The binding threshold of a well with an algebraic tail in four dimensions

(a) A particle in four dimensions has H = −∇² + V with V = gP and P = 1/(1 + r²) − (5/2)/(1 + r²)² (ħ²/2m = 1). Enclose the coupling g* > 0 above which it has a negative level with angular momentum ℓ = 1.
(b) As in (a), with ℓ = 2.

Bounds are rounded outwards (lower ones down, upper ones up). Gaps and percentages come from the rounded numbers as printed.

(a) Writing ψ = rYf(r), with Y a spherical harmonic, makes f a radial function in 6 dimensions, with ∇²f = f″ + 5f′/r and weight r⁵. Put y = 1/(1 + r²) ∈ (0, 1], so that y′ = −2ry², r² = 1/y − 1 and P = y − 5y²/2. For real W(r), integrating ‖f′ + Wf‖² by parts gives H = A†A + U, with A = d/dr + W and U = V + div W − W², where div W = W′ + 5W/r. As A†A ≥ 0, H ≥ inf U, and a number lies under U if the difference can be written with no negative term. If U ≥ 0 at some g, nothing binds there or at any smaller g.

At g = 31, W = 31ry/4 has
  div W = 31y + 31y²/2 and W² = 961y/16 − 961y²/16
  U = 31y/16 − 31y²/16 = (31/16)y(1 − y) ≥ 0
so g* ≥ 31.

Take f = φ = y⁴. Averaging over the normalized φ², ⟨yⁿ⁺¹⟩/⟨yⁿ⟩ = (n + 5)/(n + 8), so ⟨y⟩ = 5/8 and ⟨y²⟩ = 5/12. Then
  kinetic = ⟨64y − 64y²⟩ = 40 − 80/3 = 40/3
  potential/g = ⟨y − 5y²/2⟩ = 5/8 − 25/24 = −5/12
so it binds once g > (40/3)/(5/12) = 32, and g* ≤ 32.

So 31.00 ≤ g* ≤ 32.00, a gap of 3.1% of g* itself. Numerically (uncertified) g* ≈ 32.000. On the same scale the lower bound misses it by 3.1%, and the upper by under 0.01%.

(b) Writing ψ = r²Yf(r), with Y a spherical harmonic, makes f a radial function in 8 dimensions, with ∇²f = f″ + 7f′/r and weight r⁷. For real W(r), integrating ‖f′ + Wf‖² by parts gives H = A†A + U, with A = d/dr + W and U = V + div W − W², where div W = W′ + 7W/r.

At g = 59, W = 56ry/5 has
  div W = 336y/5 + 112y²/5 and W² = 3136y/25 − 3136y²/25
  U = 19y/25 + 17y²/50 ≥ 0
so g* ≥ 59.

Take f = φ = y⁶. Averaging over the normalized φ², ⟨yⁿ⁺¹⟩/⟨yⁿ⟩ = (n + 8)/(n + 12), so ⟨y⟩ = 2/3 and ⟨y²⟩ = 6/13. Then
  kinetic = ⟨144y − 144y²⟩ = 96 − 864/13 = 384/13
  potential/g = ⟨y − 5y²/2⟩ = 2/3 − 15/13 = −19/39
so it binds once g > (384/13)/(19/39) = 1152/19, and g* ≤ 1152/19 < 60.64.

So 59.00 ≤ g* ≤ 60.64, a gap of 2.7% of g* itself. Numerically (uncertified) g* ≈ 60.444. On the same scale the lower bound misses it by 2.4%, and the upper by 0.32%.